Four electrons in a harmonic trap with a barrier, in one dimension

Four electrons (ħ = m = 1) move in the continuum on the whole line, in the potential v(x) = 0.25x² + 3 exp(−(x − 1)²). They have the softened Coulomb repulsion w(r) = 1/√(r² + 0.0625). E is the lowest singlet, and E′ the lowest triplet.

Bounds, including those on v, orbital energies and Onsager's cost, are rounded outwards (lower ones down, upper ones up). Gaps come from the printed numbers.

Cutting the line at ±7 with Neumann conditions can only lower E, and v ≥ 12.250 outside. With one, two, three or four electrons out there, their repulsion dropped and the rest bounded as below, the energy is at least 6.471 + 12.250 = 18.721, 3.276 + 2 × 12.250 = 27.776, 0.899 + 3 × 12.250 = 37.649 or 4 × 12.250 = 49.000. So a lower bound for |x| < 7 holds on the whole line, up to 18.721.

Inside the cuts, orbitals 1 to 6 have energies of at least 0.899, 2.036, 2.598, 3.109, 3.846, 4.358. Dropping w gives E ≥ 2 × 0.899 + 2 × 2.036 = 5.870.

Onsager: w is positive definite, so the four electrons with countercharges 0.6, 0.8, 0.7 and 0.7 at −2.5, −1.25, −0.25 and 2.5 have energy ≥ 0, self-terms included. In place of their repulsion, v gains 0.6w(|x + 2.5|) + 0.8w(|x + 1.25|) + 0.7w(|x + 0.25|) + 0.7w(|x − 2.5|), at a cost of ½(4 + 0.6² + 0.8² + 0.7² + 0.7²)w(0) + 0.56w(1) + 0.48w(1.25) + 0.42w(2.25) + 0.49w(2.75) + 0.56w(3.75) + 0.42w(5) ≤ 13.476. The new levels inside the cuts give E ≥ 2 × 4.275 + 2 × 4.588 − 13.476 = 4.250, worse than dropping w.

A preliminary trial state gives E ≤ 10.74. Bazley's inequality w ≥ P[P(w + c)⁻¹P]⁻¹P − c holds for any projection P and shift c > 0. If P keeps the orbital products with energy under the cutoff 10.74 + 6c, all others stay at or above 10.74, and a finite matrix gives the bound. Projected singly, the pairs in the orbitals (1,1,2,2), even or odd under exchange, would trade means for harmonic means:
pair | number | ⟨w⟩ | 1/⟨1/(w + 0.3)⟩ − 0.3
(1,1) even | 1 | 1.809 | 1.329
(1,2) odd | 3 | 1.250 − 0.466 ≈ 0.784 | 0.673
(1,2) even | 1 | 1.250 + 0.466 ≈ 1.716 | 1.220
(2,2) even | 1 | 1.327 | 0.808
First order is about 5.870 + 1.809 + 3 × 0.784 + 1.716 + 1.327 ≈ 13.074. The cutoff 12.54 keeps 130 singlets and gives 10.547. The best trial state's main configurations in the first eight orbitals have these uncertified weights.
orbitals | energy | in that matrix's lowest state | in the best trial state
(1,1,2,3) | 2 × 0.899 + 2.036 + 2.598 = 6.432 | 0.7178 | 0.6786
(1,1,3,4) | 2 × 0.899 + 2.598 + 3.109 = 7.505 | 0.0593 | 0.0604
(1,2,3,4) | 0.899 + 2.036 + 2.598 + 3.109 = 8.642 | 0.0446 | 0.0559
(1,1,2,4) | 2 × 0.899 + 2.036 + 3.109 = 6.943 | 0.0478 | 0.0458
(1,1,3,5) | 2 × 0.899 + 2.598 + 3.846 = 8.242 | 0.0295 | 0.0346
(1,1,2,2) | 2 × 0.899 + 2 × 2.036 = 5.870 | 0.0295 | 0.0275
(1,1,3,6) | 2 × 0.899 + 2.598 + 4.358 = 8.754 | 0.0178 | 0.0224
all others | – | 0.0537 | 0.0748

Rayleigh–Ritz with walls at ±7 gives upper bounds, and gaps are relative to w's effect, 4.81.
c | cutoff | Neumann states | lower | upper | gap | time
0.3 | 12.54 | 130 | 10.54 | 10.72 | 3.7% | 0.15 s
0.7 | 14.94 | 334 | 10.606 | 10.692 | 1.8% | 0.39 s
1.5 | 19.74 | 1314 | 10.646 | 10.682 | 0.75% | 2.2 s
So 10.646 ≤ E ≤ 10.682. The trial state has ⟨Σw⟩ ≈ 3.71 and largest natural occupations 1.925, 1.255, 0.743, 0.058.

The same method encloses the other states.
state | bound without w (inside the cuts) | main orbitals and weight | lower | upper | minus E
lowest triplet | 6.432 | (1,1,2,3), 72% | 10.637 | 10.699 | [−0.045, 0.053]
lowest quintet | 8.642 | (1,2,3,4), 90% | 11.6191 | 11.6269 | [0.9371, 0.9809]

Other repulsions give:
w | E | E′ − E (≥ 0 by Lieb–Mattis)
0.1/√(r² + 0.0625) | [6.5732, 6.5775] | [0.3338, 0.3407]
0.25/√(r² + 0.0625) | [7.514, 7.529] | [0.070, 0.097]
0.5/√(r² + 0.0625) | [8.645, 8.691] | [0, 0.068]
1.5/√(r² + 0.0625) | [12.360, 12.424] | [0, 0.079]